# Bounds from the two-particle reduced Hamiltonian: 5 electrons in 4 orbitals of the ketenyl radical with its C2–O bond stretched to 1.40 Å

The ketenyl radical (C₂HO, SMILES [CH]=C=O, with its heavy atoms numbered from the left), with its C2–O bond stretched from 1.18 to 1.40 Å. We keep 5 electrons in 4 atom-centred combinations of ROHF/cc-pVDZ orbitals of the doublet, and freeze the other 16. They are 1 = s(O), 2 = sp(C2→O), 3 = sp(O→C2), 4 = p(O).

H = Σ h_pq E_pq + ½ Σ (pq|rs) (E_pq E_rs − δ_qr E_ps), where E_pq = a†_p↑ a_q↑ + a†_p↓ a_q↓. It is defined by these rounded integrals, in units of 5 millihartree, with h_pq = h_qp and (pq|rs) = (qp|rs) = (rs|pq). Any others are zero.
h11 = −730, h22 = −464, h33 = −722, h44 = −613, h12 = −41, h13 = −64, h23 = −93
(11|11) = 175, (11|22) = 77, (11|33) = 145, (11|44) = 141, (22|22) = 160, (22|33) = 111, (22|44) = 85, (33|33) = 212, (33|44) = 149, (44|44) = 141
(12|12) = 3, (13|13) = 12, (14|14) = 24, (23|23) = 3, (24|24) = 1, (34|34) = 14
(11|12) = 9, (11|13) = −9, (11|23) = −6, (22|12) = −11, (22|13) = 10, (22|23) = 7, (33|13) = 17, (44|12) = 3, (44|13) = 7, (44|23) = −3
(12|13) = −3, (12|23) = −1, (13|23) = 2, (14|24) = 1, (14|34) = 10

Proved bounds are rounded outwards, and the gaps between them come from the printed numbers. Means, estimates and other approximate numbers below are rounded one at a time, so a list of them can miss its exact total in the last digit, and one that shows as zero may just be small. The bounds and gains that are used to compare choices come from unrounded coefficients, so a proof with rounded ones can differ from them. Choices that are combined are tuned again together, so their gains do not simply add.

The aim is to bound the lowest energy E of 5 electrons from below, with a proof that diagonalizes only a two-particle matrix.

## A trial state

H is small enough to diagonalize numerically, so we use the ground state and its energy to choose a short trial state, allowing up to nine configurations and 36 determinants in all. For an upper bound, mix these configurations, where |2↑↓↑⟩ means a†_1↑ a†_1↓ a†_2↑ a†_3↓ a†_4↑ acting on the vacuum, and so on:
φ1 = |2↑↓↑⟩ − |2↓↑↑⟩
φ2 = |202↑⟩
φ3 = |220↑⟩
φ4 = |↑2↑↓⟩ − 2|↑2↓↑⟩ + |↓2↑↑⟩
φ5 = |022↑⟩
φ6 = |↑↑2↓⟩ + |↑↓2↑⟩ − 2|↓↑2↑⟩
The determinant |2↑↓↑⟩ has the energy −2·730 − 464 − 722 − 613 + 175 + 2·77 + 2·145 + 2·141 + 111 + 85 + 149 − 3 − 12 − 24 − 1 = −2053. By the Slater–Condon rules, the lower triangle of ⟨φi|H + 2053|φj⟩ is
φ1: −7
φ2: −210, 21
φ3: −196, 3, 116
φ4: −132, −3, 135, 1098
φ5: 6, 3, 12, 87, 331
φ6: 141, −96, −6, −258, −153, 663
Take ψ = 48 φ1 + 50 φ2 + 31 φ3 + φ4 − 2 φ5 − φ6. Then ⟨ψ|H + 2053|ψ⟩ = −1442913 and ⟨ψ|ψ⟩ = 8085, so E ≤ −2053 − 1442913/8085 ≤ −2231.46.

## Putting every pair in the lowest pair state

Each of N particles belongs to N − 1 pairs, so H is the sum over all pairs of M/(N − 1), where M = h(1) + h(2) + (N − 1) v(1, 2) is Coleman's reduced Hamiltonian for two particles, and v is the repulsion. If M's lowest eigenvalue is m, then M − m is a sum of projectors on pair states, each of which contributes the square of an operator that removes a pair. There are N(N − 1)/2 pairs, so E ≥ N m/2.

Write s12 for the singlet pair state of orbitals 1 and 2, t12 for their triplets, and so on. The diagonal of M is 2 h_pp + (N − 1)(pp|pp) for s_pp, and h_pp + h_qq + (N − 1)((pp|qq) ± (pq|pq)) for s_pq and t_pq. All eigenvalues below include the off-diagonal elements too, and were bounded in exact arithmetic.

With N = 5 electrons, the diagonal is
s11 −760, s12 −874, s13 −824, s14 −683, s22 −288, s23 −730, s24 −733, s33 −596, s34 −683, s44 −662
t12 −898, t13 −920, t14 −875, t23 −754, t24 −741, t34 −795
Its lowest singlet and triplet eigenvalues are at least −1054.25 and −1016.68, so E ≥ −2.5·1054.25 = −2635.625.

The same can be done with the 3 holes. The completely filled state has the energy −1652. Holes repel each other as electrons do, and their one-particle matrix is minus the Fock matrix of that state, h′_pq = −h_pq − Σ_r (2 (pq|rr) − (pr|rq)):
h′11 = −132, h′22 = −235, h′33 = −271, h′44 = −239, h′12 = 40, h′13 = 31, h′23 = 101

With N = 3 holes, the diagonal is
s11 86, s12 −207, s13 −89, s14 −41, s22 −150, s23 −278, s24 −302, s33 −118, s34 −184, s44 −196
t12 −219, t13 −137, t14 −137, t23 −290, t24 −306, t34 −240
Its lowest singlet and triplet eigenvalues are at least −438.1 and −375.57, so E ≥ −1652 − 1.5·438.1 = −2309.15.

Holes do better, so go on with holes. The bound is still about 77.7 below the upper bound.

## Limits on how the pairs can be distributed

From now on let s12 and t12 also stand for the mean numbers of hole pairs in those states, and n1 for the mean number of holes in orbital 1. Counting pairs gives 2 n1 = 2 s11 + Σ_q (s1q + t1q), over q ≠ 1. The bound lets all 3 pairs sit in one state, which fermions can't do. None of these quantities can be negative:
- 1.5 − Σ s, summed over all singlet states, which is half the excess of the total spin squared over its least value.
- 1 − n_p + s_pp, 2 − n_p − n_q + 2 s_pq and 6 − 3 n_p − 3 n_q + 2 t_pq, from squaring the operators that add a pair of holes (the D condition).
- n_p − 2 s_pp, n_p + s_pq − t_pq and 3 n_p − 3 s_pq − t_pq, from squaring the operators that flip a spin in p, or move a particle from p to q without or with a spin matrix (the G condition).
Subtracting any positive multiples of them from H only lowers it, and changes only the diagonal of M and a constant. Subtracting x s_pq or x t_pq lowers that element by 2x, and subtracting x n_p lowers each element by x for each of its particles in p.

Optimizing all 45 quantities together shows that they could raise the bound to about −2246.55 (computed, not proved), and we look for a short proof that comes close to that. We add a few quantities at a time, and stop when the rest would close little of the gap to the upper bound.

## Round 1

The bound so far would be reached by about these numbers of pairs, after sharing out any under 0.1 among the rest:
s22 = 0.59, s23 = 2.01, s33 = 0.4
They imply n ≈ (0.00, 1.60, 1.41, 0.00), against (0.00, 1.19, 0.81, 1.00) in ψ. By itself a quantity can help only if it is negative for these numbers, and it can be used most heavily if it is nearly zero in ψ. Each table has a selection of the quantities not yet subtracted. Of those that are clearly negative, it has up to seven that are most negative compared with their effect on M, and any with Σ s. Of those that are clearly positive, it has the one that is smallest in ψ. The last column is what each quantity would add alone, with the best multiples (computed, not proved).

| quantity | for these numbers | in ψ | gain |
| --- | --- | --- | --- |
| 1.5 − Σ s | −1.50 | 0.00 | 46.9 |
| 1 − n4 + s44 | 1.00 | 0.00 | 0.0 |
| 6 − 3 n2 − 3 n3 + 2 t23 | −3.00 | 0.01 | 60.3 |
| 3 n2 − 3 s23 − t23 | −1.25 | 1.86 | 6.0 |
| 3 n3 − 3 s23 − t23 | −1.82 | 0.72 | 15.4 |

Optimizing these together, and leaving out those that add little, leads us to subtract
21.5(6 − 3 n2 − 3 n3 + 2 t23)

This leaves the constant 129 to pay, and the diagonal of M becomes
s11 86, s12 −142.5, s13 −24.5, s14 −41, s22 −21, s23 −149, s24 −237.5, s33 11, s34 −119.5, s44 −196
t12 −154.5, t13 −72.5, t14 −137, t23 −247, t24 −241.5, t34 −175.5
Its lowest singlet and triplet eigenvalues are at least −311.9 and −311.85, so E ≥ −1652 − 1.5·311.9 − 129 = −2248.85.

## Round 2

The bound so far would be reached by about these numbers of pairs, after sharing out any under 0.1 among the rest:
s22 = 0.2, s23 = 0.73, s33 = 0.15, t24 = 1.33, t34 = 0.59
They imply n ≈ (0.00, 1.23, 0.81, 0.96).

| quantity | for these numbers | in ψ | gain |
| --- | --- | --- | --- |
| 1.5 − Σ s | 0.42 | 0.00 | 0.0 |
| 2 − n2 − n4 + 2 s24 | −0.19 | 0.41 | 1.0 |
| n2 + s24 − t24 | −0.10 | 0.59 | 0.4 |
| n4 + s24 − t24 | −0.37 | 0.41 | 2.2 |

Optimizing these together with the ones subtracted earlier, and leaving out those that add little, leads us to subtract, in all,
22.4(6 − 3 n2 − 3 n3 + 2 t23) + 7.2(n4 + s24 − t24)

This leaves the constant 134.4 to pay, and the diagonal of M becomes
s11 86, s12 −139.8, s13 −21.8, s14 −48.2, s22 −15.6, s23 −143.6, s24 −256.4, s33 16.4, s34 −124, s44 −210.4
t12 −151.8, t13 −69.8, t14 −144.2, t23 −245.2, t24 −231.6, t34 −180
Its lowest singlet and triplet eigenvalues are at least −306.75 and −306.82, so E ≥ −1652 − 1.5·306.82 − 134.4 = −2246.63.

## Where the slack is

As we saw, all the quantities together give about −2246.55. They only change the diagonal of M. The full D, Q and G conditions, whose squares also mix different orbitals, would give about −2232.03 with the same limit on the spin (both computed, not proved).

The lower bound is at most 15.17 below the upper bound. Evaluating each nonnegative part in ψ shows where that slack lies.

| part | slack |
| --- | --- |
| 22.4(6 − 3 n2 − 3 n3 + 2 t23) | 0.17 |
| 7.2(n4 + s24 − t24) | 2.92 |
| the pairs above the lowest eigenvalue of M | 12.08 |

## Result

So −2246.63 ≤ E ≤ −2231.46 is proved for this Hamiltonian. The window is 15.17 wide (about 76 millihartree). Diagonalizing in floating point gives E ≈ −2231.75, which isn't part of the proof.

# The same method for 5 electrons in 4 orbitals of the ketenyl radical with its C2–O bond stretched to 1.70 Å

The ketenyl radical (C₂HO, SMILES [CH]=C=O, with its heavy atoms numbered from the left), with its C2–O bond stretched from 1.18 to 1.70 Å. We keep 5 electrons in 4 atom-centred combinations of ROHF/cc-pVDZ orbitals of the doublet, and freeze the other 16. They are 1 = s(O), 2 = sp(C2→O), 3 = sp(O→C2), 4 = p(O).

H = Σ h_pq E_pq + ½ Σ (pq|rs) (E_pq E_rs − δ_qr E_ps), where E_pq = a†_p↑ a_q↑ + a†_p↓ a_q↓. It is defined by these rounded integrals, in units of 5 millihartree, with h_pq = h_qp and (pq|rs) = (qp|rs) = (rs|pq). Any others are zero.
h11 = −747, h22 = −422, h33 = −669, h44 = −632, h12 = −34, h13 = −55, h23 = −43
(11|11) = 168, (11|22) = 69, (11|33) = 151, (11|44) = 153, (22|22) = 153, (22|33) = 89, (22|44) = 74, (33|33) = 184, (33|44) = 151, (44|44) = 160
(12|12) = 1, (13|13) = 23, (14|14) = 29, (23|23) = 2, (34|34) = 11
(11|12) = 5, (11|13) = −10, (11|23) = −6, (22|12) = −6, (22|13) = 12, (22|23) = 3, (33|12) = 2, (33|13) = 17, (33|23) = −3, (44|12) = 3, (44|13) = 6, (44|23) = −4
(12|13) = −3, (13|23) = 2, (14|24) = 1, (14|34) = 7

The aim is to bound the lowest energy E of 5 electrons from below, with a proof that diagonalizes only a two-particle matrix.

## A trial state

H is small enough to diagonalize numerically, so we use the ground state and its energy to choose a short trial state, allowing up to nine configurations and 36 determinants in all. For an upper bound, mix these configurations, where |2↑↓↑⟩ means a†_1↑ a†_1↓ a†_2↑ a†_3↓ a†_4↑ acting on the vacuum, and so on:
φ1 = |2↑↓↑⟩ − |2↓↑↑⟩
φ2 = |202↑⟩
φ3 = |220↑⟩
φ4 = |↑↓2↑⟩ − |↓↑2↑⟩
φ5 = |022↑⟩
φ6 = |↑2↓↑⟩ − |↓2↑↑⟩
The determinant |2↑↓↑⟩ has the energy −2·747 − 422 − 669 − 632 + 168 + 2·69 + 2·151 + 2·153 + 89 + 74 + 151 − 1 − 23 − 29 = −2042. By the Slater–Condon rules, the lower triangle of ⟨φi|H + 2042|φj⟩ is
φ1: −7
φ2: −118, 56
φ3: −106, 2, 92
φ4: 67, −49, −4, 231
φ5: 6, 1, 23, −71, 356
φ6: 69, 0, −77, 94, −23, 444
Take ψ = 50 φ1 + 40 φ2 + 29 φ3 − 3 φ4 − 3 φ5 − 2 φ6. Then ⟨ψ|H + 2042|ψ⟩ = −637209 and ⟨ψ|ψ⟩ = 7476, so E ≤ −2042 − 637209/7476 ≤ −2127.23.

## Putting every pair in the lowest pair state

All eigenvalues below include the off-diagonal elements too, and were bounded in exact arithmetic.

With N = 5 electrons, the diagonal is
s11 −822, s12 −889, s13 −720, s14 −651, s22 −232, s23 −727, s24 −758, s33 −602, s34 −653, s44 −624
t12 −897, t13 −904, t14 −883, t23 −743, t24 −758, t34 −741
Its lowest singlet and triplet eigenvalues are at least −1005.2 and −957.55, so E ≥ −2.5·1005.2 = −2513.

The same can be done with the 3 holes. The completely filled state has the energy −1659. Holes repel each other as electrons do, and their one-particle matrix is minus the Fock matrix of that state, h′_pq = −h_pq − Σ_r (2 (pq|rr) − (pr|rq)):
h′11 = −114, h′22 = −192, h′33 = −261, h′44 = −244, h′12 = 28, h′13 = 19, h′23 = 60

With N = 3 holes, the diagonal is
s11 108, s12 −166, s13 −27, s14 6, s22 −78, s23 −271, s24 −288, s33 −154, s34 −181, s44 −168
t12 −170, t13 −119, t14 −110, t23 −279, t24 −288, t34 −225
Its lowest singlet and triplet eigenvalues are at least −343.2 and −319.19, so E ≥ −1659 − 1.5·343.2 = −2173.8.

Holes do better, so go on with holes. The bound is still about 46.6 below the upper bound.

## Limits on how the pairs can be distributed

From now on let s12 and t12 also stand for the mean numbers of hole pairs in those states, and n1 for the mean number of holes in orbital 1. Counting pairs gives 2 n1 = 2 s11 + Σ_q (s1q + t1q), over q ≠ 1. None of these quantities can be negative:
- 1.5 − Σ s, summed over all singlet states, which is half the excess of the total spin squared over its least value.
- 1 − n_p + s_pp, 2 − n_p − n_q + 2 s_pq and 6 − 3 n_p − 3 n_q + 2 t_pq, from squaring the operators that add a pair of holes (the D condition).
- n_p − 2 s_pp, n_p + s_pq − t_pq and 3 n_p − 3 s_pq − t_pq, from squaring the operators that flip a spin in p, or move a particle from p to q without or with a spin matrix (the G condition).
Subtracting x s_pq or x t_pq lowers that element by 2x, and subtracting x n_p lowers each element by x for each of its particles in p.

Optimizing all 45 quantities together shows that they could raise the bound to about −2146.17 (computed, not proved), and we look for a short proof that comes close to that.

## Round 1

The bound so far would be reached by about these numbers of pairs, after sharing out any under 0.1 among the rest:
s12 = 0.11, s22 = 0.24, s23 = 2.25, s33 = 0.4
They imply n ≈ (0.06, 1.42, 1.53, 0.00), against (0.01, 1.10, 0.89, 1.00) in ψ. The last column is what each quantity would add alone, with the best multiples (computed, not proved).

| quantity | for these numbers | in ψ | gain |
| --- | --- | --- | --- |
| 1.5 − Σ s | −1.50 | 0.00 | 18.0 |
| 1 − n2 + s22 | −0.18 | 0.11 | 5.9 |
| 1 − n3 + s33 | −0.13 | 0.22 | 2.9 |
| 1 − n4 + s44 | 1.00 | 0.00 | 0.0 |
| 3 n1 − 3 s12 − t12 | −0.17 | 0.01 | 1.2 |
| 6 − 3 n2 − 3 n3 + 2 t23 | −2.84 | 0.02 | 23.0 |
| 3 n2 − 3 s23 − t23 | −2.49 | 1.29 | 13.9 |
| 3 n3 − 3 s23 − t23 | −2.18 | 0.68 | 12.0 |

Optimizing these together, and leaving out those that add little, leads us to subtract
38.4(1 − n2 + s22) + 7.8(6 − 3 n2 − 3 n3 + 2 t23)

This leaves the constant 85.2 to pay, and the diagonal of M becomes
s11 108, s12 −104.2, s13 −3.6, s14 6, s22 −31.2, s23 −185.8, s24 −226.2, s33 −107.2, s34 −157.6, s44 −168
t12 −108.2, t13 −95.6, t14 −110, t23 −225, t24 −226.2, t34 −201.6
Its lowest singlet and triplet eigenvalues are at least −268.77 and −268.76, so E ≥ −1659 − 1.5·268.77 − 85.2 = −2147.355.

## Where the slack is

As we saw, all the quantities together give about −2146.17. They only change the diagonal of M. The full D, Q and G conditions, whose squares also mix different orbitals, would give about −2128.32 with the same limit on the spin (both computed, not proved).

The lower bound is at most 20.13 below the upper bound.

| part | slack |
| --- | --- |
| 38.4(1 − n2 + s22) | 4.41 |
| 7.8(6 − 3 n2 − 3 n3 + 2 t23) | 0.14 |
| the pairs above the lowest eigenvalue of M | 15.58 |

## Result

So, rounding outwards, −2147.36 ≤ E ≤ −2127.23 is proved for this Hamiltonian. The window is 20.13 wide (about 101 millihartree). Diagonalizing in floating point gives E ≈ −2127.88, which isn't part of the proof.

# The same method for 5 electrons in 4 orbitals of the ketenyl radical with its C2–O bond stretched to 3.05 Å

The ketenyl radical (C₂HO, SMILES [CH]=C=O, with its heavy atoms numbered from the left), with its C2–O bond stretched from 1.18 to 3.05 Å. We keep 5 electrons in 4 atom-centred combinations of ROHF/cc-pVDZ orbitals of the doublet, and freeze the other 16. They are 1 = s(O), 2 = sp(C2→O), 3 = p(O→C2), 4 = py(O).

H = Σ h_pq E_pq + ½ Σ (pq|rs) (E_pq E_rs − δ_qr E_ps), where E_pq = a†_p↑ a_q↑ + a†_p↓ a_q↓. It is defined by these rounded integrals, in units of 5 millihartree, with h_pq = h_qp and (pq|rs) = (qp|rs) = (rs|pq). Any others are zero.
h11 = −726, h22 = −287, h33 = −576, h44 = −599, h12 = −2, h13 = −11, h23 = 3
(11|11) = 161, (11|22) = 41, (11|33) = 149, (11|44) = 158, (22|22) = 130, (22|33) = 45, (22|44) = 41, (33|33) = 150, (33|44) = 143, (44|44) = 168
(13|13) = 30, (14|14) = 32, (23|23) = 1, (34|34) = 8
(11|13) = −3, (11|23) = −4, (22|12) = −1, (22|13) = 6, (22|23) = −2, (33|13) = 3, (33|23) = −3, (44|12) = −1, (44|23) = −3
(12|13) = −1, (13|23) = 1, (14|34) = 1

The aim is to bound the lowest energy E of 5 electrons from below, with a proof that diagonalizes only a two-particle matrix.

## A trial state

H is small enough to diagonalize numerically, so we use the ground state and its energy to choose a short trial state, allowing up to nine configurations and 36 determinants in all. For an upper bound, mix these configurations, where |2↑↓↑⟩ means a†_1↑ a†_1↓ a†_2↑ a†_3↓ a†_4↑ acting on the vacuum, and so on:
φ1 = |2↑↑↓⟩ + |2↑↓↑⟩ − 2|2↓↑↑⟩
φ2 = |202↑⟩
φ3 = |220↑⟩
The determinant |2↑↑↓⟩ has the energy −2·726 − 287 − 576 − 599 + 161 + 2·41 + 2·149 + 2·158 + 45 + 41 + 143 − 30 − 32 − 1 = −1891. By the Slater–Condon rules, the lower triangle of ⟨φi|H + 1891|φj⟩ is
φ1: −39
φ2: −30, 97
φ3: −27, 1, 87
Take ψ = 10 φ1 + 3 φ2 + 3 φ3. Then ⟨ψ|H + 1891|ψ⟩ = −5646 and ⟨ψ|ψ⟩ = 618, so E ≤ −1891 − 5646/618 ≤ −1900.13.

## Putting every pair in the lowest pair state

All eigenvalues below include the off-diagonal elements too, and were bounded in exact arithmetic.

With N = 5 electrons, the diagonal is
s11 −808, s12 −849, s13 −586, s14 −565, s22 −54, s23 −679, s24 −722, s33 −552, s34 −571, s44 −526
t12 −849, t13 −826, t14 −821, t23 −687, t24 −722, t34 −635
Its lowest singlet and triplet eigenvalues are at least −892.71 and −853.33, so E ≥ −2.5·892.71 = −2231.775.

The same can be done with the 3 holes. The completely filled state has the energy −1601. Holes repel each other as electrons do, and their one-particle matrix is minus the Fock matrix of that state, h′_pq = −h_pq − Σ_r (2 (pq|rr) − (pr|rq)):
h′11 = −69, h′22 = −96, h′33 = −209, h′44 = −213, h′12 = 6, h′23 = 15

With N = 3 holes, the diagonal is
s11 184, s12 −83, s13 80, s14 98, s22 68, s23 −213, s24 −227, s33 −118, s34 −120, s44 −90
t12 −83, t13 −40, t14 −30, t23 −217, t24 −227, t34 −152
Its lowest singlet and triplet eigenvalues are at least −227.8 and −228.16, so E ≥ −1601 − 1.5·228.16 = −1943.24.

Holes do better, so go on with holes. The bound is still about 43.1 below the upper bound.

## Limits on how the pairs can be distributed

From now on let s12 and t12 also stand for the mean numbers of hole pairs in those states, and n1 for the mean number of holes in orbital 1. Counting pairs gives 2 n1 = 2 s11 + Σ_q (s1q + t1q), over q ≠ 1. None of these quantities can be negative:
- 1.5 − Σ s, summed over all singlet states, which is half the excess of the total spin squared over its least value.
- 1 − n_p + s_pp, 2 − n_p − n_q + 2 s_pq and 6 − 3 n_p − 3 n_q + 2 t_pq, from squaring the operators that add a pair of holes (the D condition).
- n_p − 2 s_pp, n_p + s_pq − t_pq and 3 n_p − 3 s_pq − t_pq, from squaring the operators that flip a spin in p, or move a particle from p to q without or with a spin matrix (the G condition).
Subtracting x s_pq or x t_pq lowers that element by 2x, and subtracting x n_p lowers each element by x for each of its particles in p.

Optimizing all 45 quantities together shows that they could raise the bound to about −1910.78 (computed, not proved), and we look for a short proof that comes close to that.

## Round 1

The bound so far would be reached by about these numbers of pairs, after sharing out any under 0.1 among the rest:
t24 = 3
They imply n ≈ (0.00, 1.50, 0.00, 1.50), against (0.00, 1.00, 1.00, 1.00) in ψ. The last column is what each quantity would add alone, with the best multiples (computed, not proved).

| quantity | for these numbers | in ψ | gain |
| --- | --- | --- | --- |
| 1.5 − Σ s | 1.50 | 0.00 | 0.0 |
| 1 − n2 + s22 | −0.50 | 0.01 | 26.3 |
| 1 − n4 + s44 | −0.50 | 0.00 | 5.0 |
| 2 − n2 − n4 + 2 s24 | −1.00 | 1.47 | 0.1 |
| n2 + s24 − t24 | −1.50 | 1.47 | 0.1 |
| n4 + s24 − t24 | −1.50 | 1.47 | 0.1 |

Optimizing these together, and leaving out those that add little, leads us to subtract
70.4(1 − n2 + s22) + 11.7(1 − n4 + s44)

This leaves the constant 82.1 to pay, and the diagonal of M becomes
s11 184, s12 −12.6, s13 80, s14 109.7, s22 68, s23 −142.6, s24 −144.9, s33 −118, s34 −108.3, s44 −90
t12 −12.6, t13 −40, t14 −18.3, t23 −146.6, t24 −144.9, t34 −140.3
Its lowest singlet and triplet eigenvalues are at least −152.04 and −152.04, so E ≥ −1601 − 1.5·152.04 − 82.1 = −1911.16.

## Where the slack is

As we saw, all the quantities together give about −1910.78. They only change the diagonal of M. The full D, Q and G conditions, whose squares also mix different orbitals, would give about −1900.69 with the same limit on the spin (both computed, not proved).

The lower bound is at most 11.03 below the upper bound.

| part | slack |
| --- | --- |
| 70.4(1 − n2 + s22) | 1.03 |
| 11.7(1 − n4 + s44) | 0.00 |
| the pairs above the lowest eigenvalue of M | 10.00 |

## Result

So −1911.16 ≤ E ≤ −1900.13 is proved for this Hamiltonian. The window is 11.03 wide (about 55 millihartree). Diagonalizing in floating point gives E ≈ −1900.46, which isn't part of the proof.